A one-dimensional cluster ABC with contact forces

The real line holds one particle A of mass 2, one particle B of mass 9 and a fixed centre C. H = Σpᵢ²/2mᵢ + Σgᵢⱼδ(xᵢ − xⱼ) over three pairs (ħ = 1), where g(AB) = −3, g(AC) = −1 and g(BC) = −1. Is ABC stable, and where is the bottom E of its spectrum?

Decimal bounds, including those on the margin of stability, are rounded outwards (lower ones down, upper ones up). Percentages come from the printed bounds.

A pair of reduced mass μ has the cusp exp(−κ|x|), with κ = −μg: κ(AB) = 3 × 18/11 = 54/11, κ(AC) = 1 × 2 = 2 and κ(BC) = 1 × 9 = 9. So AB is bound at −½ × 54/11 × 3 = −81/11, AC is bound at −½ × 2 × 1 = −1 and BC is bound at −½ × 9 × 1 = −9/2.

Share each particle's kinetic energy equally among its attractive pairs (two for A, two for B), which then have reduced masses μ(AB) = 36/11, μ(AC) = 4 and μ(BC) = 18. That gives E ≥ −Σμg²/2 = −283/11 ≥ −25.7273.

Barta: E is at least the least Hψ/ψ of any positive ψ. The product ψ of the three cusps cancels every δ, and decays in each gap at the rate a = Σκ of the pairs spanning it. With vᵢ = −∂ᵢ ln ψ/mᵢ, the three orderings up to reflection have
ordering | a | v | Hψ/ψ = −Σ½mv² | probability
ABC | 76/11, 11 | −38/11, −5/11, 0 | −1444/121 − 225/242 = −283/22 | 153/350
ACB | 76/11, 153/11 | −38/11, 0, 17/11 | −1444/121 − 2601/242 = −499/22 | 121/350
BAC | 153/11, 11 | −17/11, 16/11, 0 | −2601/242 − 256/121 = −283/22 | 38/175
The least value, in ACB, proves E ≥ −499/22 ≥ −22.6819. The probabilities go as 1/Πa, and averaging gives E ≤ −62593/3850 ≤ −16.2579.

The v need not be a gradient. Squaring ∂ᵢ + mᵢvᵢ proves E ≥ −max Σ½mv² whenever the separation speeds of two neighbours, before and after their exchange, add up to at least −2g: 6 for AB, 2 for AC and 2 for BC. The centre C keeps v = 0. The optimum rounds to this, with v reversed and negated in mirror images.
ordering | v | Σ½mv²
ABC | −3.83, −0.67, 0 | 16.68895
ACB | −2.96, 0, 1.33 | 16.72165
BAC | −1.88, 0.96, 0 | 16.8264
In ACB, for instance, AC has 2.96 − 0.96 = 2 with CAB and CB has 1.33 + 0.67 = 2 with ABC. Hence E ≥ −16.8264.

For an upper bound, let the rate in a gap depend freely on the two groups that it separates: a = 6.8 for A–BC, 14.1 for B–AC and 12.3 for C–AB.
ordering | probability | v | Σ½mv² | contacts Σga
ABC | 0.4247 | −3.4, −11/18, 0 | 13.24 | −20.4 − 12.3 = −32.7
ACB | 0.3705 | −3.4, 0, 47/30 | 22.61 | −6.8 − 14.1 = −20.9
BAC | 0.2048 | −47/30, 0.9, 0 | 11.86 | −42.3 − 12.3 = −54.6
The unrounded entries give E ≤ −16.3877, and sums of 3, 8 and 24 such functions give −16.4333, −16.5217 and −16.5510 (0.35 s).

Against E ≤ −16.5510, relative gaps are 55% for shared kinetic energy, 37% for Barta and 1.1% for the unrounded v, whose bound is −16.7274 (5 ms). Uncertified, the optimum's multipliers (and the trial state) give probability 0.441 (0.404) to ACB, 0.384 (0.401) to ABC and 0.175 (0.195) to BAC, while ⟨δ⟩ is 5.90 (5.83) for AB, 5.22 (5.08) for AC and 10.54 (10.53) for BC.

Thresholds are −81/11 for C + AB, −9/2 for A + BC and −1 for B + AC. So ABC is stable, by at least 9.1873 and at most 9.3638, against C + AB.